A ladder of bounds on the lowest ¹A₁, ³A₁ and ³B₂ levels of LiHeH₂⁵⁺ (centred triangle, R = 1.25 bohr)

Two electrons move in the continuum around fixed nuclei: Li, H(1) and H(2) form an equilateral triangle, at a distance R from He at its centre, where R = 1.25. In atomic units Ĥ = h₁ + h₂ + 1/r₁₂, with h = −∇²/2 − 2/r_He − 3/r_Li − 1/r_H(1) − 1/r_H(2). Energies omit the nuclear repulsion, 2·2/1.25 + 6/1.25 + 1/2.165 + 2·3/2.165 ≈ 11.233. The point group is C2v, with He at (0, 0, −0.36), Li at (0, 0, 0.89), H(1) at (0, 1.08, −0.98) and H(2) at (0, −1.08, −0.98). In each of the sectors ¹A₁ (totally symmetric), ³A₁ and ³B₂ (transforming like y), the levels are E₀ ≤ E₁ ≤ …, with each multiplet counted once. Enclose E₀.

Bounds are rounded outwards (lower ones and ρ down, upper ones up). Percentage gaps come from the printed numbers.

The simplest bound unites the centres. With the hydrogen-like g_A = −∇²/2 − 7/r_A, h = (2/7)g_He + (3/7)g_Li + (1/7)g_H(1) + (1/7)g_H(2), so dropping the repulsion and filling each g's shells gives at least −49 for singlets (1s²) and −30.625 for triplets (1s 2s). The states of h below −1.47 are counted by the eigenvalues above 1 of its Birman–Schwinger kernel. Expanding that in 1540 Sturmians, with a bound on the rest, shows that eigenvalue number 22 is at most 0.98, so there are only 21: 10×a₁ + 5×b₂ + 4×b₁ + 2×a₂. Gaussian orbitals |i⟩ approximate those, and 2×b₁ + 3×a₁ + 2×b₂ more allow for correlation. Bounds on their residuals prove h ≥ Σ eᵢ|i⟩⟨i| − 1.47(1 − P), where P projects on all 28. These are the main ones used below, with their radius about the centre of charge, their mean inverse distance from each kind of centre (which shows where they sit) and their e:

orbital | √⟨r²⟩ | ⟨1/r_He⟩ | ⟨1/r_Li⟩ | ⟨1/r_H(1)⟩ | e
1a₁ | 0.957 | 1.01 | 2.74 | 0.51 | −7.180
2a₁ | 0.908 | 2.04 | 1.16 | 0.77 | −5.549
1b₂ | 1.40 | 0.89 | 0.70 | 0.83 | −3.741
3a₁ | 1.7 | 0.94 | 0.63 | 0.84 | −3.211
4a₁ | 1.8 | 0.71 | 0.84 | 0.53 | −2.809
2b₂ | 1.7 | 0.66 | 0.77 | 0.71 | −2.802
5a₁ | 2.1 | 0.69 | 0.78 | 0.48 | −2.501
3b₂ | 2.7 | 0.53 | 0.46 | 0.45 | −1.958

¹A₁ has 13·14/2 (a₁⊗a₁) + 7·8/2 (b₂⊗b₂) + 6·7/2 (b₁⊗b₁) + 2·3/2 (a₂⊗a₂) = 143 configurations. ³A₁ has 13·12/2 (a₁⊗a₁) + 7·6/2 (b₂⊗b₂) + 6·5/2 (b₁⊗b₁) + 2·1/2 (a₂⊗a₂) = 115 configurations. ³B₂ has 13·7 (a₁⊗b₂) + 6·2 (b₁⊗a₂) = 103 configurations. Without repulsion a configuration has its bare energy, the sum of its e. A state with an electron outside P is only known to lie above −7.180 − 1.47 = −8.650, a ceiling on every bound from these orbitals. Bazley's projection restores part of the repulsion: by Cauchy–Schwarz, 1/r₁₂ is at least the operator that is (Q r₁₂ Q)⁻¹ on a set Q of configurations and 0 elsewhere, so that replacement lowers every level.

Alone in Q, a configuration is lifted by 1/⟨r₁₂⟩, which is less than its true ⟨1/r₁₂⟩, while the others stay at their bare energies. The lowest few are:

sector | configuration | bare | ⟨r₁₂⟩ | bare + 1/⟨r₁₂⟩ | ⟨1/r₁₂⟩
¹A₁ | (1a₁)² | −7.180 − 7.180 = −14.360 | 0.8214 | −13.14 | 1.69
¹A₁ | 1a₁ 2a₁ | −7.180 − 5.549 = −12.729 | 1.163 | −11.87 | 1.24
¹A₁ | (2a₁)² | −5.549 − 5.549 = −11.098 | 1.116 | −10.20 | 1.26
¹A₁ | 1a₁ 3a₁ | −7.180 − 3.211 = −10.391 | 2.007 | −9.89 | 0.698
³A₁ | 1a₁ 2a₁ | −7.180 − 5.549 = −12.729 | 1.462 | −12.05 | 0.770
³A₁ | 1a₁ 3a₁ | −7.180 − 3.211 = −10.391 | 2.051 | −9.90 | 0.591
³A₁ | 1a₁ 4a₁ | −7.180 − 2.809 = −9.989 | 1.795 | −9.43 | 0.651
³A₁ | 1a₁ 5a₁ | −7.180 − 2.501 = −9.681 | 1.835 | −9.14 | 0.661
³B₂ | 1a₁ 1b₂ | −7.180 − 3.741 = −10.921 | 1.710 | −10.34 | 0.680
³B₂ | 1a₁ 2b₂ | −7.180 − 2.802 = −9.982 | 1.804 | −9.43 | 0.684
³B₂ | 2a₁ 1b₂ | −5.549 − 3.741 = −9.290 | 1.608 | −8.67 | 0.723
³B₂ | 1a₁ 3b₂ | −7.180 − 1.958 = −9.138 | 2.663 | −8.76 | 0.456

With Q made of all configurations of the lowest orbitals (23 s in all), each sector's first two levels are bounded as follows:

orbitals | size of Q in ¹A₁ | E₀ ≥ | E₁ ≥ | size of Q in ³A₁ | E₀ ≥ | E₁ ≥ | size of Q in ³B₂ | E₀ ≥ | E₁ ≥
1 | 1 | −13.143 | −12.729 | 0 | −12.729 | −10.391 | 0 | −10.921 | −9.982
2 | 3 | −13.104 | −11.762 | 1 | −12.046 | −10.391 | 0 | −10.921 | −9.982
3 | 4 | −13.102 | −11.760 | 1 | −12.046 | −10.391 | 2 | −10.336 | −9.982
4 | 5 | −13.099 | −11.760 | 1 | −12.046 | −10.391 | 2 | −10.336 | −9.982
6 | 12 | −13.075 | −11.708 | 6 | −12.023 | −9.885 | 4 | −10.330 | −9.982
9 | 21 | −13.062 | −11.703 | 12 | −12.015 | −9.879 | 10 | −10.317 | −9.391
13 | 34 | −13.060 | −11.702 | 21 | −12.015 | −9.877 | 21 | −10.305 | −9.389
21 | 83 | −13.051 | −11.687 | 62 | −12.010 | −9.863 | 58 | −10.302 | −9.367
24 | 105 | −13.025 | −11.677 | 81 | −11.999 | −9.856 | 76 | −10.295 | −9.365
28 | 143 | −12.975 | −11.617 | 115 | −11.989 | −9.840 | 103 | −10.289 | −9.345

For a normalized ψ of K symmetrized correlated Gaussians, λ = ⟨Ĥ⟩ is an upper bound and r = (Ĥ − λ)ψ is the residual. If λ < ρ ≤ E₁, then (Ĥ − E₀)(Ĥ − ρ) ≥ 0, which gives Temple's E₀ ≥ λ − ‖r‖²/(ρ − λ). Even with half its kinetic energy, h is certified to stay above −13.1. So with T the electrons' kinetic energy and any s > 0, Ĥ + c ≥ (T + s)/2 for c = 26.2 + s/2. Dividing the product by Ĥ + c discounts the residual's short wavelengths, and gives the weighted bound E₀ ≥ λ − μ(ρ + c)/(ρ − λ) for a certified μ ≥ 2⟨r|(T + s)⁻¹|r⟩. Both norms are rounded up far enough to cover the rounding of λ.

¹A₁ has ρ = −11.617, s = 5 and c = 28.7:

K | λ | ‖r‖² | μ | Temple's bound | weighted bound | seconds
4 | −12.670 | 26.8 | 0.329 | −38.2 | −18.008 | 0.3
8 | −12.817 | 17.6 | 0.106 | −27.5 | −14.326 | 0.7
16 | −12.860 | 9.62 | 0.0247 | −20.60 | −13.200 | 1.7
32 | −12.8694 | 4.74 | 0.00485 | −16.66 | −12.9356 | 3.5
64 | −12.87122 | 2.05 | 0.000521 | −14.51 | −12.87832 | 9.5
128 | −12.871406 | 0.825 | 4.36×10⁻⁵ | −13.530 | −12.872000 | 29
256 | −12.8714213 | 0.344 | 4.60×10⁻⁶ | −13.146 | −12.8714840 | 110

In the last row ρ − λ = 1.2544213, so the weighted bound subtracts 4.60×10⁻⁶·17.083/1.2544213 ≤ 0.0000627.

³A₁ has ρ = −9.84, s = 5 and c = 28.7:

K | λ | ‖r‖² | μ | Temple's bound | weighted bound | seconds
4 | −11.839 | 22.3 | 0.205 | −23.0 | −13.774 | 0.3
8 | −11.921 | 14.6 | 0.0700 | −18.94 | −12.556 | 0.7
16 | −11.952 | 9.71 | 0.0192 | −16.55 | −12.124 | 1.6
32 | −11.9601 | 4.48 | 0.00345 | −14.08 | −11.9908 | 3.8
64 | −11.96137 | 1.57 | 0.000395 | −12.702 | −11.96489 | 9.3
128 | −11.961517 | 0.849 | 4.07×10⁻⁵ | −12.362 | −11.961879 | 27
256 | −11.9615308 | 0.310 | 4.48×10⁻⁶ | −12.108 | −11.9615707 | 100

In the last row ρ − λ = 2.1215308, so the weighted bound subtracts 4.48×10⁻⁶·18.86/2.1215308 ≤ 0.0000399.

³B₂ has ρ = −9.345, s = 5 and c = 28.7:

K | λ | ‖r‖² | μ | Temple's bound | weighted bound | seconds
4 | −10.111 | 16.7 | 0.180 | −32.0 | −14.660 | 0.3
8 | −10.214 | 11.9 | 0.0779 | −24.0 | −11.950 | 0.6
16 | −10.251 | 6.91 | 0.0242 | −17.88 | −10.768 | 1.4
32 | −10.2621 | 3.67 | 0.00455 | −14.27 | −10.3582 | 3.1
64 | −10.2640 | 1.61 | 0.000624 | −12.02 | −10.2772 | 8.9
128 | −10.26428 | 0.665 | 9.46×10⁻⁵ | −10.988 | −10.26628 | 28
256 | −10.264316 | 0.378 | 1.68×10⁻⁵ | −10.676 | −10.264670 | 100

In the last row ρ − λ = 0.919316, so the weighted bound subtracts 1.68×10⁻⁵·19.355/0.919316 ≤ 0.000354.

Here are the lower bounds together. In brackets is each one's gap to the best upper bound, relative to the ionization energy (the ion's ground energy, from a separate trial function, less this level's upper bound: −7.170 + 12.871 = 5.701 for ¹A₁, −7.170 + 11.961 = 4.791 for ³A₁, −7.170 + 10.264 = 3.094 for ³B₂).

method | ¹A₁ | ³A₁ | ³B₂
united centres | −49 (634%) | −30.625 (390%) | −30.625 (658%)
bare | −14.360 (26%) | −12.729 (16%) | −10.921 (21%)
Bazley, one configuration | −13.143 (4.8%) | −12.046 (1.8%) | −10.337 (2.3%)
Bazley, 28 orbitals | −12.975 (1.8%) | −11.989 (0.57%) | −10.289 (0.80%)
Temple | −13.146 (4.8%) | −12.108 (3.1%) | −10.676 (13%)
weighted | −12.8714840 (0.0011%) | −11.9615707 (0.00083%) | −10.264670 (0.011%)
E₀ ∈ | [−12.8714840, −12.8714213] | [−11.9615707, −11.9615308] | [−10.264670, −10.264316]

³A₁ − ¹A₁ is in [0.9098506, 0.9099532], and the first row whose bound on ³A₁ proves that order is "bare". ³B₂ − ¹A₁ is in [2.6067513, 2.6071680], and the first row whose bound on ³B₂ proves that order is "bare". Adding at least 11.233 for the centres puts ¹A₁ above −1.639, at least 5.583 above separated ground-state Li⁺ + He²⁺ + H⁺ + H⁺ (at most −(3 − 5/16)² ≤ −7.222, by a screened 1s² trial function). Adding at least 11.233 for the centres puts ³A₁ above −0.729, at least 5.771 above separated ground-state Li²⁺ + He⁺ + H⁺ + H⁺ (−9/2 − 2 = −6.5). The lowest triplet is ³A₁, as the same methods give ³B₂ ≥ −10.264670, ³B₁ ≥ −9.926 and ³A₂ ≥ −8.894. The last trial functions have these means, which are not bounds (Σ runs over the electrons, and equivalent centres are averaged):

state | kinetic energy | r₁₂ | 1/r₁₂ | Σ1/r_He | Σ1/r_Li | Σ1/r_H(1)
¹A₁ | 6.561 | 1.06 | 1.260 | 2.414 | 4.549 | 1.109
³A₁ | 7.357 | 1.53 | 0.734 | 2.980 | 3.833 | 1.296
³B₂ | 5.716 | 1.88 | 0.608 | 1.843 | 3.373 | 1.391